Heisenberg network of seven spins with a mode that stretches two bonds

With Pauli matrices X, Y, Z, and no cut-off on the quanta, whose energy is the unit,
H = h + a†a + gV(a + a†), g = 0.4,
h = 0.5(X₁X₂ + Y₁Y₂ + Z₁Z₂ + X₂X₃ + Y₂Y₃ + Z₂Z₃ + X₂X₄ + Y₂Y₄ + Z₂Z₄ + X₂X₅ + Y₂Y₅ + Z₂Z₅ + X₃X₄ + Y₃Y₄ + Z₃Z₄ + X₅X₆ + Y₅Y₆ + Z₅Z₆ + X₅X₇ + Y₅Y₇ + Z₅Z₇ + X₆X₇ + Y₆Y₇ + Z₆Z₇),
V = X₂X₃ + Y₂Y₃ + Z₂Z₃ + X₅X₆ + Y₅Y₆ + Z₅Z₆.
Enclose the lowest energy E.

Bounds, which may include a small safety margin, are rounded outwards (lower ones down, upper ones up). Gaps come from the printed numbers.

h has the lowest level −5.000. With |A|² = A†A, dropping |a + gV|² leaves h − 0.16V² ≥ −9.034, where
V² = 6 − 2(X₂X₃ + Y₂Y₃ + Z₂Z₃ + X₅X₆ + Y₅Y₆ + Z₅Z₆) + 2(X₂X₃X₅X₆ + X₂X₃Y₅Y₆ + X₂X₃Z₅Z₆ + Y₂Y₃X₅X₆ + Y₂Y₃Y₅Y₆ + Y₂Y₃Z₅Z₆ + Z₂Z₃X₅X₆ + Z₂Z₃Y₅Y₆ + Z₂Z₃Z₅Z₆).
The bound ignores the commutators
C = [h, V] = −i(X₁Y₂Z₃ − X₁Z₂Y₃ − Y₁X₂Z₃ + Y₁Z₂X₃ + Z₁X₂Y₃ − Z₁Y₂X₃ + X₂Y₃Z₅ − X₂Z₃Y₅ − Y₂X₃Z₅ + Y₂Z₃X₅ + Z₂X₃Y₅ − Z₂Y₃X₅ + X₂Y₅Z₆ − X₂Z₅Y₆ − Y₂X₅Z₆ + Y₂Z₅X₆ + Z₂X₅Y₆ − Z₂Y₅X₆),
D = [V, C] = −4(X₁X₂ + Y₁Y₂ + Z₁Z₂ − X₁X₃ − Y₁Y₃ − Z₁Z₃ − X₂X₆ − Y₂Y₆ − Z₂Z₆ − X₃X₅ − Y₃Y₅ − Z₃Z₅) − 8(X₂X₅ + Y₂Y₅ + Z₂Z₅) + 4(X₂Y₃X₅Y₆ − X₂Y₃Y₅X₆ + X₂Z₃X₅Z₆ − X₂Z₃Z₅X₆ − Y₂X₃X₅Y₆ + Y₂X₃Y₅X₆ + Y₂Z₃Y₅Z₆ − Y₂Z₃Z₅Y₆ − Z₂X₃X₅Z₆ + Z₂X₃Z₅X₆ − Z₂Y₃Y₅Z₆ + Z₂Y₃Z₅Y₆),
C†C = 18 − 2(X₁X₂ + Y₁Y₂ + Z₁Z₂ + X₁X₃ + Y₁Y₃ + Z₁Z₃ + X₂X₆ + Y₂Y₆ + Z₂Z₆ + X₃X₅ + Y₃Y₅ + Z₃Z₅ + X₅X₆ + Y₅Y₆ + Z₅Z₆) + 4(X₁X₅ + Y₁Y₅ + Z₁Z₅ − X₂X₃ − Y₂Y₃ − Z₂Z₃ − X₂X₅ − Y₂Y₅ − Z₂Z₅ − X₃X₆ − Y₃Y₆ − Z₃Z₆) − 4(X₁X₂X₃X₅ + Y₁Y₂Y₃Y₅ + Z₁Z₂Z₃Z₅ − X₂X₃X₅X₆ − Y₂Y₃Y₅Y₆ − Z₂Z₃Z₅Z₆) − 2(X₁X₂Y₃Y₅ + X₁X₂Z₃Z₅ + X₁Y₂X₃Y₅ + X₁Z₂X₃Z₅ + Y₁X₂Y₃X₅ + Y₁Y₂X₃X₅ + Y₁Y₂Z₃Z₅ + Y₁Z₂Y₃Z₅ + Z₁X₂Z₃X₅ + Z₁Y₂Z₃Y₅ + Z₁Z₂X₃X₅ + Z₁Z₂Y₃Y₅ + X₁Y₃X₅Y₆ − X₁Y₃Y₅X₆ + X₁Z₃X₅Z₆ − X₁Z₃Z₅X₆ − Y₁X₃X₅Y₆ + Y₁X₃Y₅X₆ + Y₁Z₃Y₅Z₆ − Y₁Z₃Z₅Y₆ − Z₁X₃X₅Z₆ + Z₁X₃Z₅X₆ − Z₁Y₃Y₅Z₆ + Z₁Y₃Z₅Y₆ − X₂X₃Y₅Y₆ − X₂X₃Z₅Z₆ − X₂Y₃Y₅X₆ − X₂Z₃Z₅X₆ − Y₂X₃X₅Y₆ − Y₂Y₃X₅X₆ − Y₂Y₃Z₅Z₆ − Y₂Z₃Z₅Y₆ − Z₂X₃X₅Z₆ − Z₂Y₃Y₅Z₆ − Z₂Z₃X₅X₆ − Z₂Z₃Y₅Y₆).

Eigenstates have ⟨[H, Va]⟩ = ⟨(C − V)a − gV²⟩ = 0. Adding cg times this and its adjoint turns the square into |a + g(1 − c)V − gcC|², and leaves h − g²[(1 + c²)V² − c(1 − c)D + c²C†C]. Its lowest level, a lower bound on E for any c, is at least −8.990 at c = 0.02, −8.976 at 0.03, −8.963 at 0.05, −9.019 at 0.1 and −9.192 at 0.15 (near the best of eleven values tried, 40 ms in all). For c = 0.05 the operator is
h − 0.1604V² + 0.0076D − 0.0004C†C.

The adiabatic bound works with the coordinate q = (a + a†)/2 instead. The zero-point energy of an oscillator of frequency κ gives a†a ≥ (1 − κ²)q² − (1 − κ)/2, and what is left can be minimized at each q. The lowest level of h + 0.8qV is concave in q, so it lies above its chords, and its slope is at most 4.8 in size. At q = −2.8, −2.4, …, 2.8 it is at least −8.807, −8.184, −7.567, −6.958, −6.365, −5.801, −5.303, −5.001, −5.835, −7.333, −9.08, −10.915, −12.785, −14.673, −16.57. With κ = 0.05 the worst piece is −3.345 − 4.72q + 0.9975q² − 0.475, at q ≈ 2.366, so E ≥ −9.404. A finer and wider grid gives −9.403 at κ = 0.05, and a coherent state at q = 2.4 gives E ≤ −8.912.

Ritz gives −5.758 with 1 quantum, −6.592 with 2, −7.731 with 4, −8.687 with 8 and −8.92048 with 16. From below, E ≥ x if every 128×128 pivot Fₙ = h + n − x − (n + 1)g²VFₙ₊₁⁻¹V is positive, where a completed square shows Fₙ ≥ n/2 for large n. With that and Ritz at 42 quanta, E is in [−8.9211103, −8.9211101] (0.5 s). Relative to the shift from h's level (≈ 3.92) the gaps are 2.9% (square), 1.1% (commutator) and 12% (adiabatic).

uncertified means | h | V² | D | C†C
lowest level at c = 0 | −3.55 | 34.28 | 17.28 | 59.21
at c = 0.05 | −3.44 | 34.85 | 11.23 | 59.20
Ritz state, with ⟨a†a⟩ ≈ 5.6 | −3.33 | 35.29 | 9.17 | 59.65

As g varies, with the lower bounds on the left:
g | square | commutator (c) | adiabatic (κ) | E | coherent state
0.1 | −5.067 | −5.043 (0.2) | −5.127 (0.75) | [−5.030, −5.029] | −4.999
0.2 | −5.440 | −5.349 (0.15) | −5.613 (0.3) | [−5.277, −5.276] | −5.194
0.3 | −6.731 | −6.635 (0.1) | −7.009 (0.1) | [−6.559, −6.558] | −6.529
0.4 | −9.034 | −8.963 (0.05) | −9.403 (0.05) | [−8.922, −8.921] | −8.912
0.6 | −16.084 | −16.046 (0.02) | −16.527 (0) | [−16.028, −16.027] | −16.017
0.8 | −26.111 | −26.089 (0.01) | −26.577 (0) | [−26.078, −26.077] | −26.074